Stability against breakup of π⁺ μ⁺ μ⁻ μ⁻

Four point charges move in continuous three-dimensional space, with H = Σ pᵢ²/2mᵢ + Σᵢ<ⱼ qᵢqⱼ/rᵢⱼ and ħ = 1. Particles 1 to 4 are π⁺, μ⁺, μ⁻, μ⁻, with charges +1, +1, −1, −1 and masses 1.321, 1, 1, 1 in muon masses, so that energies are in muonic hartree. Only Coulomb forces act, and nothing decays. E is the bottom of the spectrum, at zero total momentum, with identical particles symmetric in space. Labels such as 13 name groups of particles. Is there a bound state, and by how much?

All bounds are rounded outwards (lower ones down, upper ones up), with T and the required −V rounded up. Percentages come from the printed numbers and, except the first trial function's, are rounded down.

By the HVZ theorem the continuum starts at the lowest breakup into two fragments. A trial energy proves binding only against lower bounds on those. A fragment with no attraction counts as 0, and a pair with attraction −g/r and ν = 1/mᵢ + 1/mⱼ has −g²/(2ν). Triples are bounded below by a verified local energy (Barta) or by their pairs. Upper bounds come from Gaussians or from their own breakups. Rounded outwards:
13 (π⁺ μ⁻), 14: g = 1, ν = 1/1.321 + 1, energy [−0.28458, −0.28457]
23 (μ⁺ μ⁻), 24: g = 1, ν = 2, energy −0.25
123 (π⁺ μ⁺ μ⁻), 124: [−0.28823, −0.28628], at least 0.59% below its pair 13
134 (π⁺ μ⁻ μ⁻): [−0.29951, −0.29769], at least 4.6% below its pair 13
234 (μ⁺ μ⁻ μ⁻): [−0.26380, −0.26200], at least 4.8% below its pair 23

The breakups, up to symmetry, are:
fragments | their charges | energy
13 + 24 | 0, 0 | [−0.53458, −0.53457]
134 + 2 | −1, +1 | [−0.29951, −0.29769]
123 + 4 | +1, −1 | [−0.28823, −0.28628]
234 + 1 | −1, +1 | [−0.26380, −0.26200]
12 + 34 | +2, −2 | 0
The lowest is 13 + 24.

A first trial function is exp(−Σ aᵢⱼrᵢⱼ²), with a₁₃ = a₁₄ = 0.040, a₂₃ = a₂₄ = 0.030 and the rest zero. Its kinetic energy is (3/2)Σaν ≈ (3/2)(2 × 0.040 × 1.757 + 2 × 0.030 × 2) ≈ 0.391. Each ⟨1/r⟩ is √(8/(πΩ)), where Ω is the pair's resistance in a network of conductances aᵢⱼ: Ω₁₂ = 29.17, Ω₁₃ = Ω₁₄ = 19.64, Ω₂₃ = Ω₂₄ = 23.81, Ω₃₄ = 28.57. The potential energy is 0.2955 − 2 × 0.3601 − 2 × 0.3270 + 0.2985 ≈ −0.780. The total, about −0.389, is 27% short of −0.53458.

Sums of such Gaussians, symmetrized and with every aᵢⱼ locally optimized as a random search adds terms, under a growing cap on their widths, give in ball arithmetic the upper bounds U. Margins are relative, and rounded down.
Gaussians | U | margin below −0.53458 | seconds
1 | −0.452 | −15.5% | 0.07
3 | −0.518 | −3.11% | 0.2
8 | −0.541 | 1.20% | 0.6
20 | −0.54981 | 2.84% | 2.2
60 | −0.55169 | 3.20% | 6.0
200 | −0.55184 | 3.22% | 23

U first passes −0.53458 with eight Gaussians. The system is bound, by at least 0.0172. A separate splitting of H into triples gives E ≥ −0.6189, so the binding energy is at most 0.0844.

In the last trial state (⟨1/r⟩ is rounded so as to raise the energy, and ⟨r⟩ is uncertified):
pairs | qᵢqⱼ | ⟨1/r⟩ | ⟨r⟩ | ⟨r⟩ of the pair alone
12 | +1 | 0.23684 | 5.61 | –
13, 14 | −1 | 0.41418 | 4.06 | 2.64
23, 24 | −1 | 0.37404 | 4.33 | 3.00
34 | +1 | 0.23592 | 5.66 | –
Its potential energy is thus V ≤ −1.1036, and its kinetic energy is found to be T ≤ 0.16878/m₁ + 0.12947/m₂ + 0.14732/m₃ + 0.14732/m₄. For other masses the same state, best dilated, gives E ≤ −V²/(4T). That proves binding if it's below each breakup whose fragments don't have opposite charges, since a 1/r tail binds any that do. For example:
change | T | E ≤ | those breakups ≥ | verdict
m₁ × 0.8 | 0.58382 | −0.5215 | −0.5070 (13 + 24) | bound
m₁ × 1.25 | 0.52633 | −0.5785 | −0.5615 (13 + 24) | bound
m₂ × 0.8 | 0.58425 | −0.5211 | −0.5068 (13 + 24) | bound
m₂ × 1.25 | 0.52599 | −0.5788 | −0.5624 (13 + 24) | bound
m₃ × 0.8 | 0.58871 | −0.5172 | −0.5068 (14 + 23) | bound
m₃ × 1.25 | 0.52242 | −0.5828 | −0.5712 (13 + 24) | bound
m₃ and m₄ × 0.8 | 0.62554 | −0.4867 | −0.4714 (13 + 24) | bound
m₃ and m₄ × 1.25 | 0.49295 | −0.6176 | −0.5990 (13 + 24) | bound
At the original masses it's enough that −V ≥ 1.0864 > √(4 × 0.55188 × 0.53458). The repulsions add up to at most 0.4728 and can only raise thresholds, so they could all be 3.6% stronger.

Suppose that only one level of the trial state's symmetry lay below ρ = −0.53458, which isn't proved. With the state's variance of 0.00587 and ρ − U ≥ 0.0172, Temple's inequality would give E ≥ −0.5518480 − 0.00587/0.0172 ≥ −0.894, no better than −0.6189. A further calculation, which weights the residual by the inverse kinetic energy (Lehmann and Goerisch), would give −0.552216. Without the hypothesis, this shows only that some level lies between that value and ρ.